The 3dδ level of NBe¹⁰⁺ at R = 4 bohr

An electron in ℝ³ has H = −½Δ − 7/r_A − 4/r_B in atomic units, with A and B fixed 4 apart. In ξ = (r_A+r_B)/4 and η = (r_B−r_A)/4, 3dδ has axial angular momentum m = 2, no node in ξ and no node in η. We enclose the 3dδ eigenvalue E.

Bounds are rounded outwards (lower ones down, upper ones up). Gaps and percentages come from the printed numbers, unless stated otherwise.

At R = 0 the level is the 3d state of charge 11, at −121/18. At large R, 3dδ becomes A's n = 3 parabolic state with n₁ = 0, n₂ = 0, at −49/18. The multipole series −49/18 − 4/R + 144/(49R³) estimates −3.676, without proof.

With E = −(1/8)p², 2r_Ar_B(H−E) splits into
X = −∂(ξ²−1)∂ + 4/(ξ²−1) + p²(ξ²−1) − 44ξ on ξ > 1 and Y = −∂(1−η²)∂ + 4/(1−η²) + p²(1−η²) − 12η on |η| < 1.
Let α be X's lowest eigenvalue, and β Y's lowest. Both grow with p, and they cancel at the p of 3dδ. So any p and λ with α ≥ λ ≥ −β prove E ≥ −(1/8)p², and the reverse inequalities prove the reverse.

For a lower bound take p = 5.5 and λ = −20.5, and put ν = 44/2p = 4 and x = 11(ξ−1). Expand in Laguerre functions, f = x e^(−x/2) Σ cₖLₖ⁽²⁾(x), whose squared norms go as the binomials C(k+2,2). X is the diagonal 22(k+3/2) − ν(ν−1) − 44, plus D†D with D = x d/dx + x/2 − 3, minus 22/(x+22). D†D is a sum of squares that link neighbouring k. The last term is −1 plus more squares, since f²x/(x+22) is the minimum of (f−d)² + xd²/22 over a second series d with coefficients dₖ. Dropping the squares that reach k ≥ 2 can only lower X + 20.5. It leaves a diagonal tail ≥ 40.5 and this form, exact in the proof and rounded here:
−3.5c₀² + 55.5c₁² + (2c₀ + 3c₁)² + (c₀ − d₀)² + 3(c₁ − d₁)² + 0.1364(d₀ − d₁)².
Gaussian elimination, here and below on the exact form, gives the pivots 1.14 (d₀), 0.620 (c₀), 3.10 (d₁), 8.34 (c₁). Each negative one counts an eigenvalue under λ, and with no negative pivot, α ≥ −20.5.

On series Σ (2l+1)uₗPₗ⁽²⁾(η) of associated Legendre functions, Y − 20.5 has the form Σ C(l+2,4)[(2l+1)(l²+l−32.5)uₗ² + 12(l+3)(uₗ−uₗ₊₁)² + 30.25(l+3)(l+4)(uₗ−uₗ₊₂)²/(2l+3)]. Dropping the squares that reach l ≥ 8 leaves a tail ≥ 39.5 and this symmetric 6×6 band matrix:
l | diagonal | to l+1 | to l+2 | pivot
2 | 57.14 | −60 | −129.6 | 57.1
3 | 408.3 | −360 | −705.8 | 345
4 | 2372 | −1260 | −2310 | 1365
5 | 10227 | −3360 | −5864 | 4997
6 | 21875 | −7560 | – | 7570
7 | 57839 | – | – | 17061
With no negative pivot, β ≥ 20.5 and E ≥ −(1/8)(5.5)² ≥ −3.79.

For an upper bound keep every square, but set the coefficients with k ≥ 2 or l ≥ 8 to zero, which can only raise α and β. At p = 5.42, λ = −21 and ν = 1100/271, X + 21 gives
−3.897c₀² + 53.35c₁² + (2.059c₀ + 3c₁)² + 3(1.059c₁)² + (c₀ − d₀)² + 3(c₁ − d₁)² + 0.1384(d₀ − d₁)² + 0.5535d₁²,
which is about −0.42 at (d₀, c₀, d₁, c₁) = (7, 8, 0, −1), so α < −21. Y − 21 gives Σ C(l+2,4)[(2l+1)(l²+l−33)uₗ² + 12(l+3)(uₗ−uₗ₊₁)² + 29.3764(l+3)(l+4)(uₗ−uₗ₊₂)²/(2l+3)], which is about −64572 at (u₂, u₃, u₄, u₅, u₆, u₇) = (200, 94, 38, 14, 4, 1). So β < 21 and E < −3.67.

Keeping N Laguerre and L Legendre terms, and tuning p, gives these bounds on E. The spreads are the distances between the two bounds on α, and on β, at the true p.
N | L | α spread | β spread | lower | upper | gap/(−E) | time
0 | 0 | – | – | −10.3 | none | – | 6 ms
2 | 2 | 0.03 | 28 | −8.69 | −3.23 | 148% | 7 ms
2 | 4 | 0.03 | 10 | −5.31 | −3.62 | 46% | 7 ms
2 | 6 | 0.03 | 0.6 | −3.754 | −3.689 | 1.8% | 7 ms
2 | 8 | 0.03 | 0.007 | −3.6961 | −3.6925 | 0.097% | 7 ms
3 | 10 | 2×10⁻⁷ | 5×10⁻⁵ | −3.6930208 | −3.6930163 | 0.00012% | 7 ms
3 | 12 | 2×10⁻⁷ | 1×10⁻⁷ | −3.693016504 | −3.693016469 | 9.5×10⁻⁷% | 7 ms
The first row, with no squares, solves 6p + 22/p − 484/p² = 51. With long cuts but one whole group of squares omitted, the bound is −7.48 without p²(1−η²) (103% too low), −4.13 without 12(1−η) (12% too low), −4.01 without D†D (8.6% too low) and −3.707 without the differences of the dₖ (0.38% too low). The estimate −3.676 was 0.46% too high.

Uncertified, the eigenfunctions of X and Y for 3dδ have ⟨ξ⟩ = 1.330, ⟨ξ²⟩ = 1.805, ⟨η⟩ = 0.692 and ⟨η²⟩ = 0.512. So ⟨1/r_A⟩ = (1/2)(1.330 + 0.692)/(1.805 − 0.512) = 0.782, ⟨1/r_B⟩ = (1/2)(1.330 − 0.692)/(1.805 − 0.512) = 0.247. Their unrounded values give ⟨−½Δ⟩ = 2.77 and, by the virial theorem, dE/dR = 0.23.

Stretching NBe¹⁰⁺ in 3dδ, cuts that reach a gap of 0.01% before rounding give:
R | p | N | L | E
2 | 3.0 | 3 | 6 | [−4.5422, −4.5418]
4 | 5.4 | 3 | 9 | [−3.6931, −3.6930]
6 | 7.8 | 3 | 11 | [−3.3789, −3.3787]
10 | 12 | 3 | 14 | [−3.1199, −3.1197]
15 | 18 | 2 | 17 | [−2.9884, −2.9880]
30 | 36 | 2 | 24 | [−2.8556, −2.8554]